A ring of 22 squares around 1/2 of a flux quantum

· · A B · ·
C D E F G ·
H I ○ ○ J K
L M N O P Q
R S · T U V

A flux f = 1/2 threads the hole ○, and the lettered unit squares are field-free, with Neumann walls. Bound the lowest eigenvalue λ₁ of the continuum magnetic Laplacian.

Bounds, including those on the difference between two levels, are rounded outwards (lower ones down, upper ones up). Gaps and that difference come from the printed bounds.

For an upper bound, let ψ have constant modulus, and let its phase change only across the strips from the hole to the outside: N of length 1; AE, BF, HI, JK and OT of length 2. They add like resistors, to Σ1/length = 7/2, so λ₁ ≤ π²/(22×7/2) ≤ 0.129.

From below, split ψ into its means on the squares and a remainder, which costs at least π². That gives 1/λ₁ ≤ 1/a + 1/π², where a is the lowest level of the squares' graph Laplacian, with the phase π on MN. Less 0.0457, that matrix has these Gaussian pivots:

square | neighbours | diagonal | pivot
A | B E | 1.9543 | 1.954
B | A F | 1.9543 | 1.443
C | D H | 1.9543 | 1.954
D | C E I | 2.9543 | 2.443
E | A D F | 2.9543 | 1.852
F | B E G | 2.9543 | 1.270
G | F J | 1.9543 | 1.167
H | C I L | 2.9543 | 2.281
I | D H M | 2.9543 | 1.576
J | G K P | 2.9543 | 2.049
K | J Q | 1.9543 | 1.466
L | H M R | 2.9543 | 2.292
M | I L N S | 3.9543 | 2.469
N | M O | 1.9543 | 1.549
O | N P T | 2.9543 | 2.309
P | J O Q U | 3.9543 | 2.890
Q | K P V | 2.9543 | 1.653
R | L S | 1.9543 | 1.319
S | M R | 1.9543 | 0.079
T | O U | 1.9543 | 1.065
U | P T V | 2.9543 | 1.258
V | Q U | 1.9543 | 0.00022

All 22 are positive, so a > 0.0457 and λ₁ ≥ 0.0454. On Crouzeix–Raviart triangles of diameter h:

h | edges | Liu's bound | linear Ritz | gap/Ritz | time
1 | 147 | 0.0513 | 0.0680 | 25% | 20 ms
1/2 | 558 | 0.0556 | 0.0624 | 11% | 40 ms
1/4 | 2172 | 0.0575 | 0.0603 | 4.6% | 60 ms
1/8 | 8568 | 0.0583 | 0.0594 | 1.9% | 0.3 s

Given Liu's bound on a higher level, Lehmann–Goerisch with quartic elements encloses two.

f | graph bound | given | λ₁ | λ₂ | strips' bound
1/12 | 0.00145 | λ₃ ≥ 0.301 | 0.001854 to 0.001855 | 0.1726 to 0.1727 | π²/2772 ≤ 0.00357
1/6 | 0.00583 | λ₃ ≥ 0.317 | 0.007386 to 0.007388 | 0.1546 to 0.1547 | π²/693 ≤ 0.0143
1/4 | 0.0129 | λ₃ ≥ 0.335 | 0.01649 to 0.01650 | 0.1319 to 0.1320 | π²/308 ≤ 0.0321
1/3 | 0.0228 | λ₃ ≥ 0.35 | 0.02900 to 0.02901 | 0.1083 to 0.1084 | 4π²/693 ≤ 0.0570
5/12 | 0.0348 | λ₃ ≥ 0.361 | 0.04453 to 0.04454 | 0.08568 to 0.08569 | 25π²/2772 ≤ 0.0891
1/2 | 0.0454 | λ₃ ≥ 0.365 | 0.05885 to 0.05886 | 0.06890 to 0.06892 | π²/77 ≤ 0.129

At f = 1/2 they avoid crossing by 0.0100 to 0.0101, and the lower quartic state has these probabilities, in percent and uncertified:

  ·   · 1.0 0.4   ·   ·
5.7 4.0 1.5 0.2 0.4   ·
6.7 5.9   ○   ○ 2.1 2.9
7.9 7.6 6.8 5.5 4.3 4.1
8.7 8.5   · 5.7 5.2 4.9